Bazley's projection for a perturbed oscillator in three dimensions

(a) A particle in three dimensions has H = −∇² + V with V = V₀ + P, V₀ = 4r² and P = 2r⁴/(r² + 1) (ħ²/2m = 1). E₀ is its lowest energy with angular momentum ℓ = 1. Bound E₀ from below using only matrix elements of 1/P.
(b) As in (a), with P = 4r⁴/(r² + 1).

Bounds are rounded outwards (lower ones down, upper ones up). Gaps and percentages come from the rounded numbers as printed.

(a) Writing ψ = rYf(r), with Y a spherical harmonic, makes f a radial function in 5 dimensions, with ∇²f = f″ + 4f′/r and weight r⁴.

With V₀ alone the levels are eₙ = 2(4n + 5), so E₀ ≥ 10. As P > 0, Cauchy–Schwarz gives P ≥ Σ|φᵢ⟩(M⁻¹)ᵢⱼ⟨φⱼ| over the first few eigenfunctions, with Mᵢⱼ = (φᵢ, φⱼ/P). This leaves all other levels unmoved. Here 1/P = 1/(2r²) + 1/(2r⁴). In units of ‖φ₀‖², integrals are averages over e^(−2r²), with ⟨rⁿ⁺²⟩/⟨rⁿ⟩ = (n + 5)/4.

Start with φ₀ = e^(−r²):
  M₀₀ = ⟨1/(2r⁴) + 1/(2r²)⟩ = 8/3 + 2/3 = 10/3
The lowest level moves to 10 + 3/10, which is under e₁ = 18 and so bounds E₀.

Add φ₁ = (1 − 4r²/5)e^(−r²), of energy 18 and squared norm 2/5:
  M₀₁ = ⟨1/(2r⁴) + 1/(10r²) − 2/5⟩ = 8/3 + 2/15 − 2/5 = 12/5
  M₁₁ = ⟨1/(2r⁴) − 3/(10r²) − 12/25 + 8r²/25⟩ = 8/3 − 2/5 − 12/25 + 2/5 = 164/75
On this span the operator is diag(e) + M⁻¹diag(‖φ‖²) = [[983/86, −27/43], [−135/86, 1623/86]]. Its characteristic equation 172E² − 5212E + 36933 = 0 has no root below 11.3, which is under e₂ = 26 and so bounds E₀.

Upper bound. Take f = (1 + r²)φ with φ = e^(−5r²/3), where the prefactor cancels the denominator of P. Averaging over the normalized φ², ⟨rⁿ⁺²⟩/⟨rⁿ⟩ = 3(n + 5)/20, so ⟨r²⟩ = 3/4, ⟨r⁴⟩ = 63/80 and ⟨r⁶⟩ = 1701/1600. Then
  norm = ⟨r⁴ + 2r² + 1⟩ = 63/80 + 3/2 + 1 = 263/80
  kinetic = ⟨100r⁶/9 + 80r⁴/9 + 16r²/9⟩ = 189/16 + 7 + 4/3 = 967/48
  potential = ⟨6r⁶ + 10r⁴ + 4r²⟩ = 5103/800 + 63/8 + 3 = 13803/800
and E₀ ≤ (967/48 + 13803/800)/(263/80) = 89759/7890 < 11.377.

So 11.300 ≤ E₀ ≤ 11.377, a gap of 5.8% of the shift that P causes (1.32). Numerically (uncertified) E₀ ≈ 11.3192. On the same scale the lower bounds 10.000, 10.300 and 11.300 miss it by 100%, 77% and 1.5%, and the upper by 4.4%.

(b) With V₀ alone the levels are eₙ = 2(4n + 5), so E₀ ≥ 10. Here 1/P = 1/(4r²) + 1/(4r⁴).

Start with φ₀ = e^(−r²):
  M₀₀ = ⟨1/(4r⁴) + 1/(4r²)⟩ = 4/3 + 1/3 = 5/3
The lowest level moves to 10 + 3/5 = 53/5, which is under e₁ = 18 and so bounds E₀.

Add φ₁ = (1 − 4r²/5)e^(−r²), of energy 18 and squared norm 2/5:
  M₀₁ = ⟨1/(4r⁴) + 1/(20r²) − 1/5⟩ = 4/3 + 1/15 − 1/5 = 6/5
  M₁₁ = ⟨1/(4r⁴) − 3/(20r²) − 6/25 + 4r²/25⟩ = 4/3 − 1/5 − 6/25 + 1/5 = 82/75
On this span the operator is diag(e) + M⁻¹diag(‖φ‖²) = [[553/43, −54/43], [−135/43, 849/43]]. Its characteristic equation 43E² − 1402E + 10749 = 0 has no root below 12.328, which is under e₂ = 26 and so bounds E₀.

Add φ₂ = (1 − 8r²/5 + 16r⁴/35)e^(−r²), of energy 26 and squared norm 8/35:
  M₀₂ = ⟨1/(4r⁴) − 3/(20r²) − 2/7 + 4r²/35⟩ = 4/3 − 1/5 − 2/7 + 1/7 = 104/105
  M₁₂ = ⟨1/(4r⁴) − 7/(20r²) − 29/175 + 12r²/35 − 16r⁴/175⟩ = 4/3 − 7/15 − 29/175 + 3/7 − 1/5 = 488/525
  M₂₂ = ⟨1/(4r⁴) − 11/(20r²) + 12/175 + 88r²/175 − 384r⁴/1225 + 64r⁶/1225⟩ = 4/3 − 11/15 + 12/175 + 22/35 − 24/35 + 9/35 = 152/175
On this span the operator is diag(e) + M⁻¹diag(‖φ‖²) = [[6465/499, −838/499, 128/499], [−2095/499, 12197/499, −1420/499], [560/499, −2485/499, 14479/499]]. Its characteristic equation 499E³ − 33141E² + 688787E − 4393345 = 0 has no root below 12.366, which is under e₃ = 34 and so bounds E₀.

Upper bound. Take f = (1 + r²)φ with φ = e^(−7r²/4), where the prefactor cancels the denominator of P. Averaging over the normalized φ², ⟨rⁿ⁺²⟩/⟨rⁿ⟩ = (n + 5)/7, so ⟨r²⟩ = 5/7, ⟨r⁴⟩ = 5/7 and ⟨r⁶⟩ = 45/49. Then
  norm = ⟨r⁴ + 2r² + 1⟩ = 5/7 + 10/7 + 1 = 22/7
  kinetic = ⟨49r⁶/4 + 21r⁴/2 + 9r²/4⟩ = 45/4 + 15/2 + 45/28 = 285/14
  potential = ⟨8r⁶ + 12r⁴ + 4r²⟩ = 360/49 + 60/7 + 20/7 = 920/49
and E₀ ≤ (285/14 + 920/49)/(22/7) = 3835/308 < 12.452.

So 12.366 ≤ E₀ ≤ 12.452, a gap of 3.6% of the shift that P causes (2.40). Numerically (uncertified) E₀ ≈ 12.4022. On the same scale the lower bounds 10.000, 10.600, 12.328 and 12.366 miss it by 100%, 75%, 3.1% and 1.5%, and the upper by 2.1%.